Exactly solvable pieces for the SU(3) Heisenberg model on the J₁–J₂ honeycomb lattice, J = (1, 1)

SU(3) spins, each with three colours, sit on the infinite J₁–J₂ honeycomb lattice. Its 2D cell has two sites (A1, A2), and A2(−1,0) is A2 shifted by (−1,0) cells. Each cell's nine bonds form two symmetry classes:
class 1, J₁ = 1: A1–A2, A1–A2(−1,0), A1–A2(0,−1) (first neighbours, making a connected net)
class 2, J₂ = 1: A1–A1(1,0), A1–A1(0,1), A1–A1(1,−1), A2–A2(1,0), A2–A2(0,1), A2–A2(1,−1) (second neighbours, making separate nets)
H = Σ J Pᵢⱼ counts each bond once, and Pᵢⱼ swaps two sites' colours. Bound the ground-state energy per site, e.

Decimal bounds are rounded outwards (lower ones down, upper ones up). Gaps and percentages come from the printed numbers.

Let pₖ be the mean of ⟨P⟩ over class k. The classes have 3/2 and 3 bonds per site, so e = (3/2)p₁ + 3p₂. An operator inequality on a small piece, averaged over its symmetry copies, constrains p₁ and p₂ in any state. Minimizing e under such constraints gives a lower bound. A piece's sites are numbered as listed. The sum C of all swaps within a set equals Σ (column − row) over the boxes of its Young diagram, which has at most three rows, and subsets' diagrams combine by the Littlewood–Richardson rule. Diagrams are given by row lengths, in the order of the C terms.

Single bonds allow −1 ≤ p₁, p₂ ≤ 1, so e ≥ −9/2, with the optimum p = (−1, −1).

Stars.
(a) On the nine-arm star {A1, A2, A1(1,0), A1(−1,0), A1(0,1), A1(0,−1), A2(−1,0), A2(0,−1), A1(1,−1), A1(−1,1)}, P₁₂+P₁₃+P₁₄+P₁₅+P₁₆+P₁₇+P₁₈+P₁₉+P₁,₁₀ = C(1…10) − C(2…10) has minimum −2, at [5,4,1] [5,4] (C = 10, 12), [6,3,1] [6,3] (C = 13, 15), [7,2,1] [7,2] (C = 18, 20) and others, and next −1. Its bonds 1–2, 1–7, 1–8 (class 1) and 1–3, 1–4, 1–5, 1–6, 1–9, 1–10 (class 2) give 3p₁ + 6p₂ ≥ −2, which the last optimum's −9 violates.
By (a), e = (1/2)(3p₁ + 6p₂) ≥ −1, now at p = (0, −1/3).

Simplices.
(b) On the tetrahedron {A1, A2, A1(1,0), A1(0,1)}, P₁₂+P₁₃+P₁₄+P₂₃+P₂₄+P₃₄ = C(1…4) has minimum −2, at [2,1,1], and next 0, at [2,2]. Its bonds 1–2, 2–3, 2–4 (class 1) and 1–3, 1–4, 3–4 (class 2) give 3p₁ + 3p₂ ≥ −2, which the last optimum's −1 satisfies.
They gain nothing, as p = (0, −1/3) still satisfies all 3 inequalities kept for these pieces. The others are 3p₂ ≥ −3, from equal weights on the triangle {A1, A1(1,0), A1(1,−1)}; and 2p₁ + p₂ ≥ −3, from equal weights on the triangle {A1, A2, A1(1,0)}.

Complete multipartite pieces.
(c) On the square {A1, A1(1,0), A1(0,1), A1(1,−1)} (opposite corners first), P₁₃+P₁₄+P₂₃+P₂₄ = C(1…4) − C(3,4) − C(1,2) has minimum −2, at [2,1,1] [2] [1,1] (C = −2, 1, −1) and [2,2] [2] [2] (C = 0, 1, 1), up to swapping like groups of sites, and next 0, for example at [2,1,1] [1,1] [1,1] (C = −2, −1, −1). Its four bonds of class 2 give 4p₂ ≥ −2, which the last optimum's −4/3 satisfies.
They gain nothing, as p = (0, −1/3) still satisfies all 4 inequalities kept for these pieces. The others aren't listed here.

Pieces with weighted inner bonds gain nothing, as p = (0, −1/3) still satisfies all 52 inequalities kept for these pieces, which aren't listed here.

Trial states give upper bounds.
A group of n sites, antisymmetrized in n colours, has P = −1 inside. Between groups of n and m sites with s colours in common, ⟨P⟩ = s/(nm).
Colour {A1, A2} with 1,2, {A1(0,1), A2(0,1)} with 2,3 and {A1(0,2), A2(0,2)} with 1,3, and repeat by (1,1) and (1,−2). Then p₁ = (3 × (−1) + 6 × 1/4)/9 = −1/6 and p₂ = 1/4, so e ≤ 1/2 = 0.5.
Colour {A1, A1(0,−1), A2(0,−1)} with 1,2,3 and {A2, A1(0,1), A2(0,1)} with 1,2,3, and repeat by (1,1) and (1,−2). Then p₁ = (4 × (−1) + 5 × 1/3)/9 = −7/27 and p₂ = (2 × (−1) + 16 × 1/3)/18 = 5/27, so e ≤ 1/6 < 0.1667.
Random colours have e = 3/2, and the second state gains 4/3 on that.

Each row keeps the pieces above it, except in the last column. Gaps run from the exact fractions above to the 1/6 of the second state, relative to that gain.
pieces added | inequalities kept for these pieces (the strongest for each left side) | e ≥ | gap | e ≥ from these and single bonds
single bonds | 4 | −4.5000 | 350% | −4.5000
stars | 7 | −1.0000 | 88% | −1.0000
simplices | 3 | −1.0000 | 88% | −2.5000
complete multipartite pieces | 4 | −1.0000 | 88% | −1.8000
pieces with weighted inner bonds | 52 | −1.0000 | 88% | −1.5000
The last column also rests on:
  5p₁ + 4p₂ ≥ −3, from equal weights on the complete multipartite graph of 1 + 1 + 4 sites {A1, A2, A1(1,0), A1(0,1), A2(−1,0), A2(0,−1)}
  5p₁ + 10p₂ ≥ −5, from weights 2 (1–2, 1–3, 1–4, 1–5, 2–3, 2–4, 2–5) and 1 (4–5) on the 5-site piece {A1, A1(1,0), A1(1,−1), A2, A1(0,1)}
  for simplices, e = (3/2)p₂ + (1/2)(3p₁ + 3p₂) ≥ −3/2 − 1 = −5/2
  for complete multipartite pieces, e = (9/20)(4p₂) + (3/10)(5p₁ + 4p₂) ≥ −9/10 − 9/10 = −9/5
  for pieces with weighted inner bonds, e = (3/10)(5p₁ + 10p₂) ≥ −3/2
Of the inequalities kept in all rows together, 59 aren't printed above, as no bound in the table needs them.

So −1.0000 ≤ e ≤ 0.1667. With e ≤ 1/6, single bonds and the lettered inequalities force −0.500 ≤ p₂ ≤ 0.556.

Varying J₂ alone also uses:
  6p₂ ≥ −2, from equal weights on the six-arm star {A1, A1(1,0), A1(−1,0), A1(0,1), A1(0,−1), A1(1,−1), A1(−1,1)}
  9p₁ − 3p₂ ≥ −6, from weights 3 (1–2, 1–3, 1–4) and −1 (2–3, 2–4, 3–4) on the tetrahedron {A1, A2, A2(−1,0), A2(0,−1)}
  12p₁ + 10p₂ ≥ −6, from weights 4 (1–2), 2 (1–3, 1–4, 1–5, 1–6, 2–3, 2–4, 2–5, 2–6) and 1 (3–4, 5–6) on the 6-site piece {A1, A2, A1(1,0), A1(0,1), A2(−1,0), A2(0,−1)}
The bound is then a broken line:
J₂ | optimal p | e ≥
0 to 5/12 | (−13/21, 1/7) | −13/14 + (3/7)J₂
5/12 to 1 | (−8/21, −1/7) | −4/7 − (3/7)J₂
1 to 2 | (0, −1/3) | −J₂